Spin conditions in density-matrix bounds: 1,2-dioxetane (C₂H₄O₂) with C1–C2 at 2.2 Å, (4e, 4o)

The model geometry is C2v, with these bond lengths in Å: C1–C2 1.52; C1–O2, C2–O1 1.44; O1–O2 1.43; C1–H1, C1–H2, C2–H3, C2–H4 1.09. Angle: H1–C1–C2 117°. Dihedrals: H1–C1–C2–O1 −113°, O2–C1–C2–O1 0°. From there C1–C2 is set to 2.2 Å, with the other exactly given coordinates fixed. H is the Coulomb Hamiltonian of 4 electrons in the 4 natural orbitals of a CASSCF/6-31G solution, averaged equally over ³B₂ and ¹A₁, with 14 inner orbitals (5 a₁, 2 a₂, 2 b₁, 5 b₂) kept full. This finite model is defined by its integrals in double precision, and its lower bounds say nothing about the continuum.

Orbitals (C2v labels; main atomic weights):
1 (a₁): σ(O1–O2); O 2p 94%
2 (a₁): σ(C1–C2); C 2p 85%
3 (b₂): σ*(C1–C2); C 2p 86%, C 2s 8%
4 (b₂): σ*(O1–O2); O 2p 83%, O 2s 9%

The determinant Φ with occupations |2110⟩ and unpaired spins up lies at −227.3918 hartree. E is H's lowest triplet eigenvalue, in millihartree (mEh) from there, and −E will be called the correlation energy. How much does each way of imposing the spin tighten the lower bound, and can the bounds order the triplet and the singlet of this H?

Energy bounds are rounded outwards (lower ones down, upper ones up). The gaps and percentages that follow come from the printed numbers, and are rounded up where marked ≤.

⟨H⟩ is linear in the one- and two-electron density matrices (the moments), so its minimum under conditions that every state obeys is a lower bound, here certified in interval arithmetic. The minimizing moments are called the optimum. With annihilators a, occupations n = a†a and their total N, ⟨B†B⟩ ≥ 0 for any linear combination B of monomials aa (D), a†a† (Q) or a†a (G). For aaa (T1) or a†aa (T2), the three-electron terms cancel in ⟨B†B + BB†⟩ ≥ 0. T2′ is ⟨B†B + CC†⟩ ≥ 0, where C is of type a†aa and B adds single annihilators to it.

Full CI (8 ³B₂ functions) gives a state Ψ with the leading weights |2110⟩ 0.9636, |0112⟩ 0.0267, |1201⟩ 0.0032, |1012⟩ 0.0025, |0121⟩ 0.0025, |1021⟩ 0.0014 and occupations 1.935, 0.999, 1.001, 0.066. Ψ proves E ≤ −43.037 and is numerically exact, so a lower bound's gap to that is its own slack. The lowest singlet (¹A₁, led by |2200⟩ 0.859, |2020⟩ 0.10) is at most −121.272 and the lowest quintet (⁵A₁, led by |1111⟩ 1.00) is at most 376.3.

With only ⟨X(N − 4)⟩ = 0, for X = 1 or a†a, every spin is admitted, so the singlet caps the bound at −121.272. ⟨X(S_z − 1)⟩ = 0 admits every S ≥ 1. ⟨S²⟩ = 2 on spin-averaged moments admits mixtures, such as 2/3 singlet and 1/3 quintet (2/3×0 + 1/3×6 = 2). Those trial states give 2/3×(−121.272) + 1/3×376.3 ≈ 44.6, which is above E, so this mixture does no harm. One can also fix ⟨S²⟩ together with any S_z of the triplet. In the top component, S_z = 1, which is Ψ's and has 3 ↑ and 1 ↓ electrons, ⟨S₋S₊⟩ = 2 − 1×2 = 0, so ⟨XS₊⟩ = 0 as well.

Lower bounds on E, with gaps over the correlation energy:
imposed | moments | DQG | DQG+T1 | DQG+T1+T2′ | seconds | ⟨S²⟩ at DQG
no spin | 50 | −122.7 (185%) | −121.5 (182%) | −121.3 (182%) | 0.02/0.02/0.05 | 0.01
S², averaged | 50 | −49.83 (16%) | −43.328 (0.68%) | −43.038 (≤ 0.0024%) | 0.02/0.02/0.04 | 2.00
S_z = 1 alone | 110 | −43.038 (≤ 0.0024%) | −43.038 (≤ 0.0024%) | −43.038 (≤ 0.0024%) | 0.02/0.03/0.08 | 2.00
S², S_z = 0 | 110 | −49.73 (16%) | −43.038 (≤ 0.0024%) | −43.038 (≤ 0.0024%) | 0.03/0.03/0.08 | 2.00
S², S_z = 1, S₊ | 110 | −43.038 (≤ 0.0024%) | −43.038 (≤ 0.0024%) | −43.038 (≤ 0.0024%) | 0.02/0.03/0.08 | 2.00

The top component closes 99.99% of the averaged DQG gap. In a true triplet, the projection theorem gives that component's n↑, n↓ = n/2 ± 1/2 ⟨s·S⟩ for an orbital with occupation n and spin s. At the DQG optima (uncertified):
orbital | n↑, n↓ in Ψ | top component | averaged n | averaged ⟨s·S⟩ | implied n↑, n↓
1 | 0.971, 0.964 | 0.971, 0.964 | 1.915 | 0.039 | 0.977, 0.938
2 | 0.996, 0.003 | 0.996, 0.003 | 1.059 | 0.961 | 1.010, 0.049
3 | 0.997, 0.004 | 0.997, 0.004 | 0.941 | 0.961 | 0.951, −0.010
4 | 0.036, 0.029 | 0.036, 0.029 | 0.085 | 0.040 | 0.063, 0.023
No triplet has n₂↑ = 1.010 or n₃↓ = −0.010.

With averaged moments, the DQG optimum violates T1, for example on orbitals 1 [σ(O1–O2)], 3 [σ*(C1–C2)] and 4 [σ*(O1–O2)]. For B = a₄↑a₃↓a₁↑ (braces are anticommutators), {B†, B} = n₁↑n₃↓n₄↑ + (1−n₁↑)(1−n₃↓)(1−n₄↑) = 1 − n₁↑ − n₃↓ − n₄↑ + n₁↑n₃↓ + n₁↑n₄↑ + n₃↓n₄↑ has the mean 0.002 in the averaged Ψ, but −0.008 in that optimum.

With averaged moments, the DQG optimum violates T2, for example on orbitals 1 [σ(O1–O2)], 2 [σ(C1–C2)] and 4 [σ*(O1–O2)]. For B = a†₂↑a₄↑a₁↑, {B†, B} = n₁↑(1−n₂↑)n₄↑ + (1−n₁↑)n₂↑(1−n₄↑) = n₂↑ − n₁↑n₂↑ + n₁↑n₄↑ − n₂↑n₄↑ has the mean 0.003 in the averaged Ψ, but −0.008 in that optimum.

The singlet is bounded with averaged moments and ⟨S²⟩ = 0. With the top component's bounds and the two trial energies, that encloses its height above the triplet.
conditions | singlet ≥ | at least | at most
DQG | −121.912 | −121.912 − (−43.037) = −78.875 | −121.272 − (−43.038) = −78.234
DQG+T1 | −121.415 | −121.415 − (−43.037) = −78.378 | −121.272 − (−43.038) = −78.234
DQG+T1+T2′ | −121.274 | −121.274 − (−43.037) = −78.237 | −121.272 − (−43.038) = −78.234
DQG proves that the singlet is the lower of the two in these orbitals, and the last rung pins the splitting to a width of 0.003, or 0.0038% of the trial energies' difference.